Anisotropic two-mode Rabi model: lowest level of a sector

A doublet (σz = ±1, σ₊ = σ₋† = |↑⟩⟨↓|) couples to untruncated oscillators a and b. In units of a's quantum,
H = a†a + 0.75b†b + 2.5σz + 0.4(abσ₊ + a†b†σ₋) + 0.2(a†b†σ₊ + abσ₋).
Enclose the lowest energy E among the states that H connects to |0,0,↑⟩ (no quanta in a, none in b).

Bounds and percentage ranges are rounded outwards (lower ends down, upper ends up). Gaps, misses and percentage errors come from the printed numbers.

abσ₋ annihilates |0,0,↑⟩, and a†b†σ₋ and a†b†σ₊ alternately generate |0,0,↑⟩, |1,1,↓⟩, |2,2,↑⟩, |3,3,↓⟩, |4,4,↑⟩, …. In this chain d(n) = ⟨n|H|n⟩ and β(n) = ⟨n−1|H|n⟩², counting sites from 0.
|2j,2j,↑⟩: d(2j) = 2j + 0.75(2j) + 2.5 = 3.5j + 2.5, β(2j) = 0.04(2j)².
|2j+1,2j+1,↓⟩: d(2j+1) = (2j+1) + 0.75(2j+1) − 2.5 = 3.5j − 0.75, β(2j+1) = 0.16(2j+1)².
Thus d = 2.5, −0.75, 6, 2.75, 9.5, 6.25, 13, 9.75, … and β = 0, 0.16, 0.16, 1.44, 0.64, 4, 1.44, 7.84, ….

For any weight q > 0, a link can lower the energy by at most qψ(n)² + (β/q)ψ(n−1)², by a completed square. So H ≥ diag R, with R(n) = d(n) − q(n) − β(n+1)/q(n+1) and q(0) = 0. The weights q(2j) = 0.64(2j) and q(2j+1) = 0.16(2j+1) give
R(2j) = 3.5j + 2.5 − 0.64(2j) − (2j+1) = 0.22j + 1.5,
R(2j+1) = 3.5j − 0.75 − 0.16(2j+1) − 0.0625(2j+2) = 3.055j − 1.035.
So R = 1.5, −1.035, 1.72, 2.02, 1.94, … and E ≥ R(1) = −1.035.

Now keep sites 0 to 3 exact. For the tail, q(2j) = 2j and q(2j+1) = 2j+1 give
R(2j) = 3.5j + 2.5 − 2j − 0.16(2j+1) = 1.18j + 2.34,
R(2j+1) = 3.5j − 0.75 − (2j+1) − 0.04(2j+2) = 1.42j − 1.83.
Beyond site 3, R(n) ≥ R(5) = 1.01 ≥ x = −0.8232, so there the pivots of H − x, eliminated inwards by p(n) = d(n) − x − β(n+1)/p(n+1), are at least q(n). From q(4) = 4, rounding down:
p(3): 3.5732 − 0.64/4 → 3.4132
p(2): 6.8232 − 1.44/3.4132 → 6.4013
p(1): 0.0732 − 0.16/6.4013 → 0.0482
p(0): 3.3232 − 0.16/0.0482 → 0.0036
All are positive, so E ≥ −0.8232. The state ψ = (6, −50, 3, −1) has Σψ² = 2546 and Σdψ² = 90 − 1875 + 54 + 2.75 = −1728.25, and the links subtract 2(300√0.16 + 150√0.16 + 3√1.44) ≥ 367.2, so ⟨H⟩ ≤ (−1728.25 − 367.2)/2546 ≤ −0.823.

The coupling lowers the level by S = d(1) − E ≈ 0.0731. Each row is a separate certificate, whose pivots keep more digits than the worked ones.
last site kept | lower (pivots) | upper (chain cut there) | gap/S | time
1 | −0.878 | −0.798 | 1.1 | 3 ms
2 | −0.8234 | −0.8216 | 0.025 | 3 ms
3 | −0.823143 | −0.823070 | 0.0010 | 3 ms
4 | −0.8230997 | −0.8230972 | 3.4e-5 | 3 ms
5 | −0.823098958 | −0.823098897 | 8.3e-7 | 3 ms

The bound −1.035 misses by 290% of S, of which 23% is ⟨R⟩ − R(1) and 77% the dropped squares. Uncertified, ⟨a†a⟩ ≈ 0.991, ⟨b†b⟩ ≈ 0.991 and ⟨σz⟩ ≈ −0.964.

Second-order perturbation theory about site 1 gives −0.75 − 0.16/3.25 − 0.16/6.75 ≈ −0.82293447, which is too high by 0.22% to 0.23% of S. Without the even links (rotating-wave approximation) the lowest level is in the pair |0,0,↑⟩, |1,1,↓⟩, at 0.875 − √(1.625² + 0.16) ≈ −0.7985, which is too high by 34% of S.

With the couplings scaled by λ, new round weights, and the miss and S taken from each row's upper bound:
λ | bound from the least R | E | its miss/S
0.25 | −0.76800 | [−0.75456, −0.75455] | 296%
0.5 | −0.8220 | [−0.7683, −0.7682] | 296%
1.5 | −1.358 | [−0.916, −0.915] | 268%
2 | −1.875 | [−1.049, −1.048] | 278%